Matching powers in a factorization for a well with exponential walls

(a) A particle on the line has H = −d²/dx² + V with V = (1/4)e^(−4x) − 4e^(−2x) − e^(−x) + (21/4)e^x + e^(2x) (ħ²/2m = 1). E₀ is its lowest energy. Choose the factorization so as to cancel as much of V as possible. Does it give E₀ exactly?
(b) As in (a), with V = (1/4)e^(−4x) − 4e^(−2x) − e^(−x) + (13/2)e^x + e^(2x).

Bounds are rounded outwards (lower ones down, upper ones up). Gaps and percentages come from the rounded numbers as printed.

(a) Put y = e^(−x) > 0, so that y′ = −y and V = y⁴/4 − 4y² − y + 21/(4y) + 1/y².

For real W(x), integrating ‖ψ′ + Wψ‖² by parts gives H = A†A + U, with A = d/dx + W and U = V + W′ − W². As A†A ≥ 0, E₀ ≥ inf U, and a number lies under U if the difference can be written with no negative term. Take W = ay² + by + k + s/y, and cancel the coefficients in U of
  y⁴: 1/4 − a² = 0, take a = −1/2
  y³: −2ab = b = 0, so b = 0
  y²: −2ak − b² − 2a − 4 = k − 3 = 0, so k = 3
  y: −2as − 2bk − b − 1 = s − 1 = 0, so s = 1

With W = −y²/2 + 3 + 1/y,
  W′ = y² + 1/y and W² = y⁴/4 − 3y² − y + 9 + 6/y + 1/y²
  U = 1/(4y) − 9
  y(U + 9) = 1/4 ≥ 0
so E₀ ≥ −9, though not with equality, as U isn't constant.

It pays to cancel less. For W = −y²/2 + 301/100 + 1/y,
  W′ = y² + 1/y and W² = y⁴/4 − 301y²/100 − y + 90601/10000 + 301/(50y) + 1/y²
  U = y²/100 − 90601/10000 + 23/(100y)
  y(U + 357/40) = y³/100 − 1351y/10000 + 23/100 = (1/100)y(y − 5/2)² + (1/20)(y − 2)² + 3y/1250 + 3/100 ≥ 0
so E₀ ≥ −357/40 = −8.925.

Upper bound. The mean energy of any trial state is at least E₀. Take ψ = φ = y^(15/2) e^(−3y), so that ψ′/φ = 3y − 15/2. Averaging over the normalized φ², ⟨yⁿ⁺¹⟩/⟨yⁿ⟩ = (n + 15)/6, so ⟨1/y²⟩ = 18/91, ⟨1/y⟩ = 3/7, ⟨y⟩ = 5/2, ⟨y²⟩ = 20/3 and ⟨y⁴⟩ = 170/3. Then
  kinetic = ⟨9y² − 45y + 225/4⟩ = 60 − 225/2 + 225/4 = 15/4
  potential = ⟨y⁴/4 − 4y² − y + 21/(4y) + 1/y²⟩ = 85/6 − 80/3 − 5/2 + 9/4 + 18/91 = −4569/364
and E₀ ≤ 15/4 − 4569/364 = −801/91 < −8.802.

So −8.925 ≤ E₀ ≤ −8.802, a gap of 1.5% of the zero-point energy (8.04). Numerically (uncertified) E₀ ≈ −8.8934. On the same scale the lower bounds −9.000 and −8.925 miss it by 1.3% and 0.39%, and the upper by 1.1%.

(b) Put y = e^(−x) > 0, so that y′ = −y and V = y⁴/4 − 4y² − y + 13/(2y) + 1/y².

Take W = ay² + by + k + s/y, and cancel the coefficients in U of
  y⁴: 1/4 − a² = 0, take a = −1/2
  y³: −2ab = b = 0, so b = 0
  y²: −2ak − b² − 2a − 4 = k − 3 = 0, so k = 3
  y: −2as − 2bk − b − 1 = s − 1 = 0, so s = 1

With W = −y²/2 + 3 + 1/y,
  W′ = y² + 1/y and W² = y⁴/4 − 3y² − y + 9 + 6/y + 1/y²
  U = 3/(2y) − 9
  y(U + 9) = 3/2 ≥ 0
so E₀ ≥ −9, though not with equality, as U isn't constant.

It pays to cancel less. For W = −9y²/20 − 21y/50 + 209/50,
  W′ = 9y²/10 + 21y/50 and W² = 81y⁴/400 + 189y³/500 − 2241y²/625 − 4389y/1250 + 43681/2500
  U = 19y⁴/400 − 189y³/500 + 607y²/1250 + 1832y/625 − 43681/2500 + 13/(2y) + 1/y²
  y²(U + 169/20) = 19y⁶/400 − 189y⁵/500 + 607y⁴/1250 + 1832y³/625 − 5639y²/625 + 13y/2 + 1 = (y − 2)²[y(y − 18/5)²(19y/400 + 77/500) + (23/625)(y − 2)² + 28y/3125 + 54/625] + y/250 + 41/625 ≥ 0
so E₀ ≥ −169/20 = −8.45.

Upper bound. Take ψ = φ = y^(15/2) e^(−3y), so that ψ′/φ = 3y − 15/2. Averaging over the normalized φ², ⟨yⁿ⁺¹⟩/⟨yⁿ⟩ = (n + 15)/6, so ⟨1/y²⟩ = 18/91, ⟨1/y⟩ = 3/7, ⟨y⟩ = 5/2, ⟨y²⟩ = 20/3 and ⟨y⁴⟩ = 170/3. Then
  kinetic = ⟨9y² − 45y + 225/4⟩ = 60 − 225/2 + 225/4 = 15/4
  potential = ⟨y⁴/4 − 4y² − y + 13/(2y) + 1/y²⟩ = 85/6 − 80/3 − 5/2 + 39/14 + 18/91 = −2187/182
and E₀ ≤ 15/4 − 2187/182 = −3009/364 < −8.266.

So −8.450 ≤ E₀ ≤ −8.266, a gap of 2.3% of the zero-point energy (8.15). Numerically (uncertified) E₀ ≈ −8.3631. On the same scale the lower bounds −9.000 and −8.450 miss it by 7.8% and 1.1%, and the upper by 1.2%.